Lower bounds from spin-reflection positivity for an 11-site piece of the triangular lattice in the attractive Hubbard model

The sites, with one orbital each, lie on a triangular grid:

   1
 2   3   4   5
   6   7       8
 9      10  11

The 15 nearest-neighbour bonds are 1–2–3–4–5, 6–7, 10–11, 1–3, 2–6, 3–6, 3–7, 4–7, 5–8, 6–9, 7–10 and 8–11. The Hamiltonian is H = −t Σ hᵢⱼ + U Σ nᵢ↑nᵢ↓, where hᵢⱼ = Σσ (c†ᵢσ cⱼσ + h.c.) hops along a bond. Here t = −1 and U = −2, so energies are in units of |t|.

E(N) is the lowest energy of this finite lattice model with N electrons. We certify E(6) and its even neighbours.

Bounds are rounded outwards (lower ones down, upper ones up), unless marked ≈. Differences and percentages come from the printed numbers, and errors marked < are rounded up.

Every multiplet of 6 electrons has a state with three of each spin. Its amplitudes form a 165×165 matrix W, indexed by the up and down occupations a and b. H acts as L(W) = TW + WT + D∘W, where T is the one-body operator for three spinless fermions, ∘ multiplies entries and D(a, b) = −2a·b. So D is minus a Gram matrix.

Replacing a Hermitian W by |W| can't raise that term and changes no other, so some lowest state has W₀ ⪰ 0 (Lieb). If W ≻ 0 and L(W) ⪰ eW, then E(6) tr(W₀W) = tr(W₀L(W)) ≥ e tr(W₀W). This matrix form of Barta's bound needs only 165×165 factorizations for 27,225 amplitudes. The one-electron levels are −2.237, −1.757, −1.663, −1, −0.761, −0.532, 0.689, 1, 1.078, 1.813 and 3.370. W = 1 has L(W) = 2T − 6, so the lowest three give e ≈ 2×(−5.657) − 6 = −17.314. The best determinant found gives −13.38618 and a converged Lanczos vector −13.80655. Errors below are measured from the latter, as shares of the correlation energy between the two, 0.42037.

The matrix exp(−βT) is a number-projected BCS state, and multiplying its entries by exp(−gD), a Gutzwiller factor, keeps it positive. With tr W² = 1 and δ = 10⁻⁷ added to the diagonal, the largest e and the Rayleigh quotient bracket E(6) (a dash is below −100):

β | g = 0 | g = 0.05 | g = 0.1 | g = 0.2 | g = 0.3
0.3 | [−15.2, −11.2] | [−15.4, −10.9] | [−15.5, −10.6] | [−15.7, −10.0] | [−15.9, −9.4]
0.5 | [−16.4, −12.4] | [−14.70, −12.2] | [−14.9, −12.0] | [−15.1, −11.5] | [−15.4, −10.8]
0.7 | [−46, −12.93] | [−15.7, −12.89] | [−14.46, −12.7] | [−14.71, −12.3] | [−15.0, −11.7]
1.5 | [–, −13.34] | [−41, −13.48] | [−20.5, −13.56] | [−14.18, −13.49] | [−14.36, −13.14]
3 | [–, −13.32] | [−56, −13.50] | [−29, −13.63] | [−21.7, −13.69] | [−19.0, −13.50]
10 | [–, −13.21] | [–, −13.40] | [–, −13.53] | [–, −13.63] | [–, −13.48]

The best lower bound here, at β = 1.5 and g = 0.2, errs by 89%, and the best upper bound, at β = 3 and g = 0.2, by 28%. The latter state's own lower bound is worse than that of W = 1. Lanczos vectors grown from W = 1 needn't be positive, so δ is tuned for their lower bounds.

steps | least eigenvalue of W | δ | E(6) ≥ | error | E(6) ≤ | error
4 | −0.02 | 0.03 | −14.77 | 229% | −12.524 | 305%
8 | −0.01 | 0.1 | −14.50 | 165% | −13.665 | 34%
12 | −0.002 | 0.1 | −15.06 | 298% | −13.7989 | 1.8%
16 | −3×10⁻⁴ | 0.003 | −14.04 | 56% | −13.80601 | 0.13%
24 | 3×10⁻⁵ | 3×10⁻⁴ | −13.830 | 5.6% | −13.80654 | 0.0024%
32 | 4×10⁻⁵ | 3×10⁻⁵ | −13.8091 | 0.61% | −13.80655 | <0.003%

After 84 Lanczos steps, W's eigenvalues begin 0.917, 0.213, 0.181, 0.135 and 0.124. With δ = 10⁻⁷ it proves −13.80656 ≤ E(6) ≤ −13.80655, in 0.1 s. Other sectors go the same way.

N | size of W | free electrons | E(N) ≥ | E(N) ≤ | E(N) − E(N − 2)
2 | 11 | −4.474 | −4.9850 | −4.9849 | –
4 | 55 | −7.988 | −9.5720 | −9.5719 | [−4.5871, −4.5869]
6 | 165 | −11.314 | −13.8066 | −13.8065 | [−4.2347, −4.2345]
8 | 330 | −13.314 | −17.3096 | −17.3095 | [−3.5031, −3.5029]
10 | 462 | −14.836 | −20.4659 | −20.4658 | [−3.1564, −3.1562]

So at N = 6 the next pair costs 0.7314 to 0.7318 more than the last, against 1.326 for free electrons.